Consistent marginals for the spin-1 XY chain with single-ion anisotropy

Each site n ∈ ℤ has a spin Sₙ of length 1 (ħ = 1), and

H = Σₙ [−SˣₙSˣₙ₊₁ − 0.5 SʸₙSʸₙ₊₁ + 2 (Sᶻₙ)²].

Bound the ground-state energy per site, e, by requiring a cluster's density matrix to look translation invariant.

Gaps and percentages come from the printed, rounded numbers, unless stated otherwise.

On S₁S₂S₃, sharing each term equally among its copies gives

K = −(1/2) (Sˣ₁Sˣ₂ + Sˣ₂Sˣ₃) − (1/4) (Sʸ₁Sʸ₂ + Sʸ₂Sʸ₃) + (2/3) [(Sᶻ₁)² + (Sᶻ₂)² + (Sᶻ₃)²],

whose translates add up to H. The sectors of K begin at −0.181 for even parity of the number of steps down from all spins up and −0.41611 for odd. So e ≥ −0.4162 (bounds are verified and rounded outwards). Averaged over translations, the true state has the same reduced density matrix (marginal) on S₁S₂ and S₂S₃, and minimizing ⟨K⟩ under that condition raises the bound to −0.3792. To see what matters, each row below requires one more operator to have the same mean on all its copies in the cluster. Each was picked for its gain and simplicity, from up to 13 tried at that step.

operator | copies' means in the previous optimal density matrix | e ≥ | part of the full gain so far
(Sᶻₙ)² | 0.136, 0.211, 0.136 | −0.3818 | 93%
(Sˣₙ)² | 0.985, 0.976, 0.985 | −0.3792 | 100%

The multipliers of these conditions add terms that cancel between translates. Rounded, they give the certificate

K′ = −0.5 Sˣ₁Sˣ₂ − 0.5 Sˣ₂Sˣ₃ − 0.25 Sʸ₁Sʸ₂ − 0.25 Sʸ₂Sʸ₃ + 0.25 (Sᶻ₁)² + 1.5 (Sᶻ₂)² + 0.25 (Sᶻ₃)² + 0.25 (Sˣ₁)² − 0.5 (Sˣ₂)² + 0.25 (Sˣ₃)².

The sectors of K′ begin at −0.276 for even parity and −0.3808 for odd. The lowest is a root of 4λ³ − 8λ² − λ + 1. So e ≥ −0.3808. The last row's −0.3792 uses the multipliers before rounding, in a separate certificate.

On S₁…S₄, equal shares give −0.3857, and equal marginals on S₁S₂S₃ and S₂S₃S₄ give −0.3458.

operator | copies' means in the previous optimal density matrix | e ≥ | part of the full gain so far | lost if only this row is dropped (from unrounded values)
(Sᶻₙ)² | 0.123, 0.199, 0.199, 0.123 | −0.3595 | 66% | 73%
(Sᶻₙ)²(Sᶻₙ₊₁)² | 0.101, 0.056, 0.101 | −0.3493 | 91% | 20%
(Sˣₙ)²(Sˣₙ₊₁)² | 0.980, 0.970, 0.980 | −0.3461 | 99% | 8%

Rounded, the multipliers of these conditions give

K″ = −0.35 Sˣ₁Sˣ₂ − 0.3 Sˣ₂Sˣ₃ − 0.35 Sˣ₃Sˣ₄ − 0.15 Sʸ₁Sʸ₂ − 0.2 Sʸ₂Sʸ₃ − 0.15 Sʸ₃Sʸ₄ + 0.15 (Sᶻ₁)² + 0.85 (Sᶻ₂)² + 0.85 (Sᶻ₃)² + 0.15 (Sᶻ₄)² + 0.2 (Sᶻ₁)²(Sᶻ₂)² − 0.4 (Sᶻ₂)²(Sᶻ₃)² + 0.2 (Sᶻ₃)²(Sᶻ₄)² + 0.2 (Sˣ₁)²(Sˣ₂)² − 0.4 (Sˣ₂)²(Sˣ₃)² + 0.2 (Sˣ₃)²(Sˣ₄)².

The sectors of K″ begin at −0.3473 for even parity and −0.294 for odd. So e ≥ −0.3473. The last row's −0.3461 uses the multipliers before rounding, and the full −0.3458 uses all the conditions, in separate certificates.

Matrix-product states of bond dimension χ give e ≤ −0.277 (χ = 2), −0.309 (χ = 4) and −0.311 (χ = 8 to 32). The best product state found has −0.2500, so the correlation energy is about 0.0610. The table's three lower bounds impose no condition, equal means for the terms of H, and equal marginals. The gap from the third to −0.311 is given relative to the correlation energy.

cluster | states | no condition | terms of H | marginals | gap | time
S₁S₂ | 9 | −0.5 | −0.5 | −0.5 | 310% | 0.02 s
S₁S₂S₃ | 27 | −0.4162 | −0.3818 | −0.3792 | 112% | 0.04 s
S₁…S₄ | 81 | −0.3857 | −0.348 | −0.3458 | 57% | 0.08 s
S₁…S₅ | 243 | −0.370 | −0.334 | −0.333 | 36% | 2 s

Hence −0.333 ≤ e ≤ −0.311. The lower bound comes from the marginals on S₁…S₅, by a separate certificate that is not printed. On S₁…S₅, operators outside H close 4% of the gap left at −0.334.

uncertified mean | optimum on 3 spins | on 5 | trial state
SˣₙSˣₙ₊₁ | 0.623 | 0.601 | 0.556
SʸₙSʸₙ₊₁ | 0.201 | 0.158 | 0.160
(Sᶻₙ)² | 0.172 | 0.174 | 0.162
(Sˣₙ)² | 0.978 | 0.984 | 0.983

The optimum has entropy under 0.01 bits on S₁S₂S₃ but 0.76 on S₁S₂, a drop that no translation-invariant state can have. On S₁…S₅ the drop is 0.75 bits.

With coefficient g on O = (Sᶻₙ)², equal marginals within S₁…S₄ and freshly optimized trial states with χ ≤ 16 give:

g | e ≥ | e ≤ | product state | gap | ⟨O⟩ at the optimum | in the trial state
0.5 | −0.7936 | −0.7896 | −0.7656 | 17% | 0.426 | 0.433
1 | −0.601 | −0.589 | −0.562 | 44% | 0.344 | 0.365
2 | −0.3458 | −0.311 | −0.2500 | 57% | 0.174 | 0.162
3 | −0.225 | −0.206 | −0.063 | 13% | 0.082 | 0.068
4 | −0.1644 | −0.1555 | 0.0000 | 5.7% | 0.044 | 0.039